Weighted cluster bounds for the Hubbard model on the two-leg ladder at n = 5/6

Spin-½ electrons move on an infinite one-dimensional lattice with sites A and B in each cell. Each cell's bonds, with the far end's cell offset in brackets, are of two types:
  α (legs): A–A(1), B–B(1), with t = 1
  β (rungs): A–B, with t = 1.5
Each site has three bonds.

  H = −Σ_bonds t T_ij + Σ_sites U d_i,

with T_ij = Σ_σ (c†_iσ c_jσ + h.c.), n_i = n_i↑ + n_i↓ and d_i = n_i↑ n_i↓. Here U = 1. There are n = 5/6 electrons per site, or 5/3 per cell, and e is the ground-state energy per site. How well do clusters of 2 to 8 sites, and stars, bound e from below?

Bounds are rounded outwards (lower ones down, upper ones up), and levels are rounded down unless marked “about”. Unless stated otherwise, gaps and percentages come from the printed numbers.

Single bonds. Sharing each site's terms equally among its bonds writes H − μ Σ n_i, with μ = −2.5, as a sum of two-site operators h.
  α, 2 per cell: h = −T_12 + (1/3)(d_1 + d_2) + (5/6)(n_1 + n_2). Its covalent and even ionic singlets form [[5/3, −2], [−2, 2]]. With N = 0 to 4 electrons the lowest levels are 0, −1/6, 11/6 − (1/6)√145 ≥ −0.1736, 11/6 and 4.
  β, 1 per cell: h = −1.5 T_12 + (1/3)(d_1 + d_2) + (5/6)(n_1 + n_2). Its covalent and even ionic singlets form [[5/3, −3], [−3, 2]]. The levels are 0, −2/3, 11/6 − (5/6)√13 ≥ −1.1713, 4/3 and 4.
A cell has ⟨Σ n_i⟩ = 5/3, so e ≥ [2 × (−0.1736) − 1.1713 − 2.5 × 5/3]/2 ≥ −2.8426.

Stars. Give each site its own terms and half of each of its bonds. Its neighbours then enter through a single orbital 2, with hopping ½√(Σt²).
  Σt² = 2 × 1² + 1.5², so h = −√1.0625 T_12 + d_1, with lowest levels 0, −0.25√17 ≥ −1.0308, −1.8737, 0.5 − 0.25√21 ≥ −0.6457 and 1 for N = 0 to 4.
So e ≥ 2 × (−1.8737)/2 = −1.8737.

Upper bounds come from trial states. Uncorrelated sites, filled at random so as to minimize just the on-site terms, have energy 0. A Hartree–Fock state with no appreciable local spins and about equal densities on all sites gives e ≤ −1.4503. Matrix-product states of bond dimension 16, 40 and 100 give e ≤ −1.4157, −1.4436 and −1.4562. A gap is the distance from a lower bound to −1.4562, relative to the energy 1.4562 gained over the uncorrelated sites.

Anderson's clusters. Averaging a ground state over the lattice's symmetries keeps its energy and gives equivalent terms equal means. All sites are equivalent. So if a cluster operator h has the same total coefficient, for each type of term, as one cell of H − μ Σ n_i, then 2e − (5/3)μ = ⟨h⟩, which is at least the lowest level λ of h over all sectors of particle number and Sᶻ. Each bound has its own best μ, and a cluster's means refer to a mixture of the lowest states of h with the right density. The table gives the lower bound on e when each total is shared equally, and when the shares are optimized. Sites are named by position, so B1 is site B of cell 1.
row | sites | shape | bonds | largest sector | equal weights | optimized | gap | seconds
(a) | A0 B0 A1 | path | 1α 1β | 9 | −2.3407 | −2.2932 | 57% | <0.1
(b) | A0 B0 A1 B1 | 4-ring | 2α 2β | 36 | −1.7615 | −1.7615 | 21% | <0.1
(c) | A0 A1 B1 A2 | star | 2α 1β | 36 | −1.9361 | −1.8727 | 29% | 0.1
(d) | A0 B0 A1 B1 A2 | 4-ring, one dangling site | 3α 2β | 100 | −1.7829 | −1.6312 | 12% | 0.3
(e) | A0 B0 A1 B1 A2 B2 | two 4-rings | 4α 3β | 400 | −1.6534 | −1.5929 | 9.4% | 0.3
(f) | A0 B0 A1 B1 A2 B2 A3 | two 4-rings, one dangling site | 5α 3β | 1225 | −1.6650 | −1.5766 | 8.3% | 2
(g) | A0 B0 A1 B1 A2 B2 A3 B3 | three 4-rings | 6α 4β | 4900 | −1.5622 | −1.5157 | 4.1% | 4
With equal weights (d) and (f) each lose to some smaller cluster.

Number the sites as listed, from 1. Row (a) has bonds α 13, β 12. Its optimized weights, at μ = −0.11, round to
  h = −2 T_13 − 1.5 T_12 + 1.85 d_1 − 0.1 d_2 + 0.25 d_3 + 0.17 n_1 − 0.1 n_2 + 0.15 n_3.
With 0, 1, 2, … electrons the lowest levels are about 0.00, −2.39, −4.405, −4.400, −4.395, −1.33, 2.44. The proved minimum gives e ≥ [−4.4054 − 0.11 × 5/3]/2 ≥ −2.2944. A separate certificate, not shown, has less rounded coefficients, and its own minimum over all particle numbers gives −2.2932.

Row (d) has bonds α 13 24 35, β 12 34. Its optimized weights, at μ = −0.03, round to
  h = −0.93 T_13 − 0.61 T_24 − 0.46 T_35 − 0.64 T_12 − 0.86 T_34 + 0.3 d_1 + 0.37 d_2 + 1.08 d_3 + 0.09 d_4 + 0.16 d_5 − 0.13 n_1 + 0.05 n_2 − 0.04 n_3 + 0.01 n_4 + 0.17 n_5.
The levels are about 0.00, −1.63, −3.11, −3.208, −3.215, −3.211, −3.12, −2.59, −1.97, −0.05, 2.12. The proved minimum gives e ≥ [−3.2154 − 0.03 × 5/3]/2 = −1.6327. A separate certificate with less rounded coefficients gives −1.6312.

Row (e) has bonds α 13 24 35 46, β 12 34 56. Its optimized weights, at μ = −0.15, round to
  h = −2(T_13 + T_24 + T_35 + T_46)/4 − 0.66(T_12 + T_56)/2 − 0.84 T_34 + 0.87(d_1 + d_2 + d_5 + d_6)/4 + 1.13(d_3 + d_4)/2 + 0.37(n_1 + n_2 + n_5 + n_6)/4 − 0.07(n_3 + n_4)/2.
The levels are about 0.00, −1.33, −2.54, −2.76, −2.931, −2.936, −2.897, −2.51, −2.07, −1.49, −0.87, 0.80, 2.60. The proved minimum gives e ≥ [−2.9358 − 0.15 × 5/3]/2 = −1.5929.

Row (g) has bonds α 13 24 35 46 57 68, β 12 34 56 78. In its certificate, at μ = −0.05, h is the sum over rows of the coefficient times the average of the operators.
operators | equal share | mean at equal shares (uncertified) | optimized coefficient, rounded
T_ij on α bonds, total −2:
  T_13, T_24, T_57, T_68 | 2/3 | 0.74 | −1.15
  T_35, T_46 | 1/3 | 1.03 | −0.85
T_ij on β bonds, total −1.5:
  T_12, T_78 | 1/2 | 1.45 | −0.38
  T_34, T_56 | 1/2 | 0.86 | −1.12
d_i, total 2:
  d_1, d_2, d_7, d_8 | 1/2 | 0.16 | 0.36
  d_3, d_4, d_5, d_6 | 1/2 | 0.13 | 1.64
n_i, total 0.1:
  n_1, n_2, n_7, n_8 | 1/2 | 0.87 | 0.18
  n_3, n_4, n_5, n_6 | 1/2 | 0.80 | −0.08
The levels are about 0.00, −1.09, −2.11, −2.50, −2.88, −2.917, −2.948, −2.948, −2.946, −2.75, −2.53, −2.25, −1.93, −1.29, −0.62, 0.75, 2.20. The proved minimum gives e ≥ [−2.9482 − 0.05 × 5/3]/2 ≥ −1.5158. A separate certificate with less rounded coefficients gives −1.5157. Equal weights let ⟨T_12⟩ exceed ⟨T_34⟩ by 0.59, and the optimum brings both to about 1.07.

Reweighting (g) gains 0.0465, or 44% of its gap at equal weights. By the unrounded bounds of separate runs, reweighting only T_ij gives 81% of that gain, only n_i gives 2% and only d_i gives 1%. Reweighting all but T_ij gives 2%, all but n_i gives 98% and all but d_i gives 90%.

The gap 0.0595 of (g) splits among the terms of H by the difference of their uncertified means:
term | coefficient per site | mean in the bound | in the best trial state | part of the gap
T_ij on α bonds | −1 | 0.8584 | 0.7426 | 0.116
T_ij on β bonds | −0.75 | 1.0723 | 1.1496 | −0.058
d_i | 1 | 0.1469 | 0.1484 | 0.002

Result: −1.5157 ≤ e ≤ −1.4562, a gap of 4.1%. The lower bound comes from the separate certificate for row (g).